Casimir bounds for Ni₁₄ as a polyhedron of 3 triangles, 6 quadrilaterals and 3 pentagons

All 14 sites are Ni²⁺ (s = 1). H = Σ J Sᵢ·Sⱼ over 24 bonds (model values, cm⁻¹):
J = 12 on the path 1–2–…–14, 1–4, 1–6, 2–7, 3–10, 5–9, 8–10, 8–14, 9–13, 11–13, 11–14, 12–14
Bound E₀, the lowest of its 4,782,969 energies, by splitting H into solvable pieces.

Bounds are rounded outwards (lower ones down, upper ones up). Gaps, the slack and its shares come from the printed numbers.

If H is a sum of pieces, E₀ is at least the sum of their lowest eigenvalues. S(A) sums the spins on the sites A, so S(A)² = Σ s(s+1) + 2Σ Sᵢ·Sⱼ. Two such spins of sizes a and b, coupled to c (written a ⊗ b → c), have S(A)·S(B) = [c(c+1) − a(a+1) − b(b+1)]/2. Images are under the 6 symmetries generated by (3 7)(4 6)(8 10)(11 14) and (2 4)(5 7)(8 9)(13 14).

Minimizing each bond, E₀ ≥ −24×12×1×(1 + 1) = −576. That would need S₈·S(7,9,10,14) = −4×2 = −8, below its minimum −5.

A star is a site with some of its neighbours. A linear program shares the couplings among stars:
  6 S₈·S(7,9,10,14) ≥ −6×1×(4 + 1) = −30; likewise S₉·S(5,8,10,13) and S₁₀·S(3,8,9,11)
  6 S₁₁·S(10,12,13,14) ≥ −6×1×(4 + 1) = −30; likewise S₁₃·S(9,11,12,14) and S₁₄·S(8,11,12,13)
  6 S₁·S(2,4,6) ≥ −6×1×(3 + 1) = −24
  6 S₂·S(1,3,7) ≥ −6×1×(3 + 1) = −24; likewise S₄·S(1,3,5) and S₆·S(1,5,7)
  6 S₃·S(2,4,10) ≥ −6×1×(3 + 1) = −24; likewise S₅·S(4,6,9) and S₇·S(2,6,8)
  6 S₁₂·S(11,13,14) ≥ −6×1×(3 + 1) = −24
Pairs in several pieces get their full J: 2×6 = 12 on 1–2, 2–3, 3–10, 8–9, 8–14, 11–12, 11–13 (and pairs equivalent by symmetry). So E₀ ≥ −3×30 − 3×30 − 24 − 3×24 − 3×24 − 24 = −372. No weights do better: ⟨Sᵢ·Sⱼ⟩ = −4/3 on 1–2, 1–4, 1–6, 2–3, 2–7, 3–4, 3–10, 4–5, 5–6, 5–9, 6–7, 7–8, 11–12, 12–13, 12–14; −1 on 8–9, 8–10, 9–10, 11–13, 11–14, 13–14; −5/3 on 8–14, 9–13, 10–11 obeys all such inequalities at this energy. But it makes S(11,12,13,14)² = 8 + 2×(−3×4/3 − 3×1) = −6, below its minimum 0.

Adding triangles and tetrahedra:
  12 S₂·S(1,3,7) ≥ −12×1×(3 + 1) = −48; likewise S₄·S(1,3,5) and S₆·S(1,5,7)
  6 S₈·S(7,9,14) ≥ −6×1×(3 + 1) = −24 [6 images]
  6 S(11,12,13,14)² ≥ 0
Pairs in several pieces get their full J: 2×6 = 12 on 3–10, 8–9, 8–14 (and pairs equivalent by symmetry). Subtract the squares' s(s+1) terms, 24×2 = 48. So E₀ ≥ −3×48 − 6×24 − 48 = −336. Bicliques such as S(1,3)·S(2,4) gain nothing.

S(A)², S(B)² and S(A)·S(B) commute, so mixed pieces are solvable too, bonded or not:
  −1.8 S₈·S(2,3,10,11) + 0.45 S(2,3,10,11)² is least at 1 ⊗ 2 → 3: −1.8×2 + 0.45×6 = −0.9 [6 images]
  6.9 S₈·S(7,9,10,14) + 0.9 S(7,9,10,14)² is least at 1 ⊗ 3 → 2: 6.9×(−4) + 0.9×12 = −16.8 [3 images]
  4.2 S₁·S(2,4,6) − 0.45 S(2,4,6)² is least at 1 ⊗ 3 → 2: 4.2×(−4) − 0.45×12 = −22.2
  7.8 S₂·S(1,3,7) ≥ −7.8×1×(3 + 1) = −31.2; likewise S₄·S(1,3,5) and S₆·S(1,5,7)
  3.3 S₃·S(2,4,10) + 0.45 S(2,4,10)² is least at 1 ⊗ 3 → 2: 3.3×(−4) + 0.45×12 = −7.8 [3 images]
  6 S(11,12,13,14)² ≥ 0
  −0.9 S₂·S₁₁ ≥ −0.9×1×1 = −0.9; likewise S₂·S₁₄, S₄·S₁₁, S₄·S₁₃, S₆·S₁₃ and S₆·S₁₄
  −3.6 S₃·S₁₁ ≥ −3.6×1×1 = −3.6; likewise S₅·S₁₃ and S₇·S₁₄
  3.3 S₈·S₁₄ ≥ −3.3×1×(1 + 1) = −6.6; likewise S₉·S₁₃ and S₁₀·S₁₁
Pairs in several pieces get their full J: 7.8 + 4.2 = 12 on 1–2; 7.8 + 3.3 + 0.9 = 12 on 2–3; 0.9 − 0.9 = 0 on 2–4, 2–11; 2×0.9 − 1.8 = 0 on 2–8; 1.8 − 1.8 = 0 on 3–8, 8–11; 6.9 + 3.3 + 2×0.9 = 12 on 3–10, 8–14; 1.8 + 2×0.9 − 3.6 = 0 on 3–11; 2×6.9 + 1.8 − 2×1.8 = 12 on 8–9 (and pairs equivalent by symmetry). Subtract the squares' s(s+1) terms, 48.3×2 = 96.6. So E₀ ≥ −6×0.9 − 3×16.8 − 22.2 − 3×31.2 − 3×7.8 − 6×0.9 − 3×3.6 − 3×6.6 − 96.6 = −327.6.

Any state's mean energy bounds E₀ from above. A collinear state with 2, 4, 6, 8, 9, 11, 12 down frustrates 3–10, 8–9, 11–12, 13–14 and gives −20×12 + 4×12 = −192. In a coupled state Sᵢ acts as gᵢS(A) (projection theorem), with g = 1 at first. Joining A to B adds the energy K times the product S(A)·S(B), where K = Σ J gᵢgⱼ over the bonds between them:
  Align S(1,5,7) to 3: g = 1/3.
  Align S(2,4) to 2: g = 1/2.
  Align S(8,13) to 2: g = 1/2.
  Align S(9,14) to 2: g = 1/2.
  Align S(10,12) to 2: g = 1/2.
  S(1,5,7) with S₆, 3 ⊗ 1 → 2: product (6 − 12 − 2)/2 = −4, K = 3×12×(1/3) = 12, energy −48; g scales by (12 − 4)/6 = 4/3 and −1/3.
  S(1,5,6,7) with S₃, 2 ⊗ 1 → 3: product (12 − 6 − 2)/2 = 2, K = 0, energy 0; g scales by (6 + 2)/12 = 2/3 and 1/3.
  S(8,13) with S(9,14), 2 ⊗ 2 → 0: product (0 − 6 − 6)/2 = −6, K = 4×12×(1/2)×(1/2) = 12, energy −72.
  S(10,12) with S₁₁, 2 ⊗ 1 → 1: product (2 − 6 − 2)/2 = −3, K = 2×12×(1/2) = 12, energy −36; g scales by (6 − 3)/2 = 3/2 and −1/2.
  S(2,4) with S(10,11,12), 2 ⊗ 1 → 3: product (12 − 6 − 2)/2 = 2, K = 0, energy 0; g scales by (6 + 2)/12 = 2/3 and 1/3.
  S(1,3,5,6,7) with S(2,4,10,11,12), 3 ⊗ 3 → 0: product (0 − 12 − 12)/2 = −12, K = 4×12×(8/27)×(1/3) + 2×12×(1/3)×(1/3) + 12×(1/4)×(1/3) = 227/27, energy −908/9.
So E₀ ≤ −48 − 72 − 36 − 908/9 = −2312/9, with S = 0.

method | certified E₀ | relative gap to −275.34
24 bonds | ≥ −576.00 | 109%
+ 98 stars | ≥ −372.00 | 35%
+ 6 triangles and tetrahedra | ≥ −336.00 | 22%
+ 9 bicliques | ≥ −336.00 | 22%
29 pieces as above | ≥ −327.60 | 19%
best mixed pieces found on pairs, ≤ 6 connected sites, stars or bicliques (0.2 s) | ≥ −311.95 | 13%
SDP, ⟨O†O⟩ ≥ 0 for O linear in the spins (25 moments, <0.1 s) | ≥ −399.77 | 45%
SDP, O quadratic (836 moments, 0.9 s) | ≥ −284.41 | 3.3%
collinear | ≤ −192.00 | 30%
coupled | ≤ −256.88 | 6.7%
matrix-product state (80 multiplets kept, S = 0, 1 s) | ≤ −275.34 | 0

Uncertified ⟨Sᵢ·Sⱼ⟩, averaged over images, in the matrix-product state (coupled state in brackets): −1.269 (−1.235) on 1–2, −1.233 (−1.284) on 2–3, −0.829 (−0.333) on 3–10, −0.517 (−0.500) on 8–9, −1.510 (−1.500) on 8–14, −0.600 (−0.500) on 11–12, −0.456 (−0.500) on 11–13. The last split's slack, −275.34 + 327.6 = 52.26, divides among its pieces by how far their means in that state (from unrounded correlations) exceed their minima:
piece | mean | minimum | share with images
−1.8 S₈·S(2,3,10,11) + 0.45 S(2,3,10,11)² | 0.77 | −0.9 | 19%
6 S(11,12,13,14)² | 10.0 | 0 | 19%
−0.9 S₂·S₁₁ | 0.3 | −0.9 | 14%
7.8 S₂·S(1,3,7) | −29.1 | −31.2 | 12%
6.9 S₈·S(7,9,10,14) + 0.9 S(7,9,10,14)² | −14.95 | −16.8 | 11%
3.3 S₈·S₁₄ | −5.0 | −6.6 | 9%
−3.6 S₃·S₁₁ | −2.2 | −3.6 | 8%
3.3 S₃·S(2,4,10) + 0.45 S(2,4,10)² | −6.8 | −7.8 | 6%
4.2 S₁·S(2,4,6) − 0.45 S(2,4,6)² | −21.1 | −22.2 | 2%